Two qubits with YY coupling, and one mode with transverse coupling

With Pauli matrices X, Y, Z and an untruncated oscillator a, in units of a's quantum,
H = 0.5Z₁ + Z₂ + 0.5Y₁Y₂ + a†a + 0.8(X₁ + X₂)(a + a†).
Bound the ground energy E from below, by sums of squares and by constraints on the ground state's moments.

Bounds are rounded outwards (lower ones down, upper ones up). Gaps and percentages come from the printed numbers, unless stated otherwise.

H is real and commutes with Z₁Z₂(−1)^(a†a). A Ritz state with up to 16 quanta gives E ≤ −2.86805848, which is S ≈ 1.29 below the uncoupled level at −1.581. Dropping the square A†A with A = 0.8(X₁ + X₂) + a leaves −1.28 + 0.5Z₁ + Z₂ − 1.28X₁X₂ + 0.5Y₁Y₂, so E ≥ −3.6078, a gap of 0.57 S.

Any other squares A†A may be dropped too, if what remains acts on the qubits alone. Letting A combine a, a† and qubit operators of the same symmetry gives −3.0283, closing 78% of that gap. Further terms in A, the best pair first, with the runners-up in brackets:
Z₁Z₂a and Z₁Z₂a†: −2.9376, 91% closed (in their place, the pair with Y₁Y₂a would reach about −2.9435 and that with X₁X₂a −2.9708).
X₁X₂a and X₁X₂a†: −2.9126, 94% closed (in their place, the pair with Y₁Y₂a would reach about −2.9126 and that with Z₁a −2.9253).
Y₁Y₂a and Y₁Y₂a†: −2.9094, 94% closed (in their place, the pair with Z₁a would reach about −2.9094 and that with iY₁X₂a −2.9094).

Pruned and rounded, such a certificate is H = R + Σ Qᵢⱼvᵢ†vⱼ, with Q positive semidefinite and given by its lower triangle:
v = (X₁, iY₁, X₂, iY₁Z₂, Z₁X₂, iZ₁Y₂, a, a†, Z₁Z₂a, Z₁Z₂a†),
Q = [0.466; −0.143, 0.568; 0.109, −0.109, 0.079; 0.075, 0.102, −0.09, 0.345; −0.057, −0.559, 0.107, −0.26, 0.686; 0.34, 0.103, −0.047, 0.45, −0.398, 0.729; 0.274, −0.047, 0.134, −0.093, −0.012, 0.061, 0.305; 0.052, −0.047, −0.01, 0.028, 0.012, 0.05, −0.025, 0.035; 0.173, −0.079, −0.043, 0.407, −0.13, 0.567, −0.028, 0.022, 0.606; 0.052, 0.079, −0.032, 0.067, −0.13, 0.109, −0.022, 0.028, 0.025, 0.054].
Expanding reproduces H's terms with oscillators, for example:
X₁a: 0.274 + 0.052 + 0.407 + 0.067 = 0.8
X₂a: 0.134 − 0.01 + 0.567 + 0.109 = 0.8
a†a: 0.305 + 0.035 + 0.606 + 0.054 = 1
iY₁a: 0.047 − 0.047 = 0
iY₂a: 0.13 − 0.13 = 0
X₁Z₂a: −0.079 + 0.079 = 0
iY₁Z₂a: −0.173 + 0.052 + 0.093 + 0.028 = 0
Z₁X₂a: −0.012 + 0.012 = 0
iZ₁Y₂a: 0.043 − 0.032 − 0.061 + 0.05 = 0
a²: −0.025 + 0.025 = 0
What remains is R = −2.962, so E ≥ −2.962. This short version closes 87% of the first gap.

Allowing every A that is linear in the oscillator is the same as minimizing ⟨H⟩ over moments of degree 2 with all ⟨A†A⟩ ≥ 0, and gives −2.9094. An eigenstate also has ⟨[H, O]⟩ = 0, which that optimum violates. Of the most violated cases, these four gain most, with shares from unrounded bounds:
[H, X₁Z₂a] = −0.8Z₂ − 0.8iX₁Y₂ − X₁Z₂a + iY₁Z₂a − 1.6i(X₁Y₂a² + X₁Y₂a†a) has the mean −0.36. Imposed alone, it closes 42% of what is left.
[H, Z₁X₂a] = −0.8Z₁ − 0.8iY₁X₂ − Z₁X₂a + 2iZ₁Y₂a − 1.6i(Y₁X₂a² + Y₁X₂a†a) has the mean −0.35. Imposed alone, it closes 37% of what is left.
[H, X₁X₂a²] = −1.6(X₁a + X₂a) − 2X₁X₂a² + 2iX₁Y₂a² + iY₁X₂a² has the mean 0.47. Imposed alone, it closes 26% of what is left.
[H, X₁a] = −0.8 − 0.8X₁X₂ − X₁a + iY₁a − iZ₁Y₂a has the mean 0.10. Imposed alone, it closes 25% of what is left.
A ground state has ⟨O†[H, O]⟩ ≥ 0 as well, since O cannot lower its energy. One case limits the fourth moment:
O = a²: ⟨1.6(X₁a†²a + X₂a†²a) + 2a†²a²⟩ ≤ 0.

In the table O runs over the products whose commutator fits the degree, and ⟨Oᵢ†[H, Oⱼ]⟩ is a positive matrix.
constraints | moments | lower bound | gap/S | time
degree 2: squares | 27 | −2.9094 | 0.032 | 10 ms
and [H, O] | 27 | −2.8713 | 0.0025 | 10 ms
and O†[H, O] | 27 | −2.8692 | 8.8e-4 | 30 ms
degree 4: squares alone | 65 | −2.9094 | 0.032 | 40 ms
and O†[H, O] for O = a² | 65 | −2.8794 | 0.0088 | 30 ms
and [H, O] | 65 | −2.8694 | 0.0010 | 20 ms
and O†[H, O] | 65 | −2.86805852* | 3.1e-8 | 0.1 s
*Proved, but the solver was too inaccurate to tell whether these constraints give more.
Squares of degree 4 alone gain nothing, as their quartic terms cannot cancel. The solver's residuals are bounded with the ground state's ‖aᵏψ‖ ≤ 1.6ᵏ, which follows from taking those powers for O. Maximizing ⟨H⟩ under the last row's constraints gives E ≤ −2.86789 with no trial state.

With ⟨H⟩ held below the Ritz bound, the sixth row encloses these moments of the equal mixture of ground states:
moment | first row's optimum (uncertified) | proved
⟨Z₁⟩ | −0.273 | [−0.27, −0.25]
⟨Z₂⟩ | −0.412 | [−0.437, −0.427]
⟨Y₁Y₂⟩ | −0.184 | [−0.129, −0.121]
⟨X₁a⟩ | −1.405 | [−1.40, −1.37]
⟨X₂a⟩ | −1.328 | [−1.32, −1.29]
⟨a²⟩ | 2.187 | [2.12, 2.18]
⟨a†a⟩ | 2.105 | [2.02, 2.10]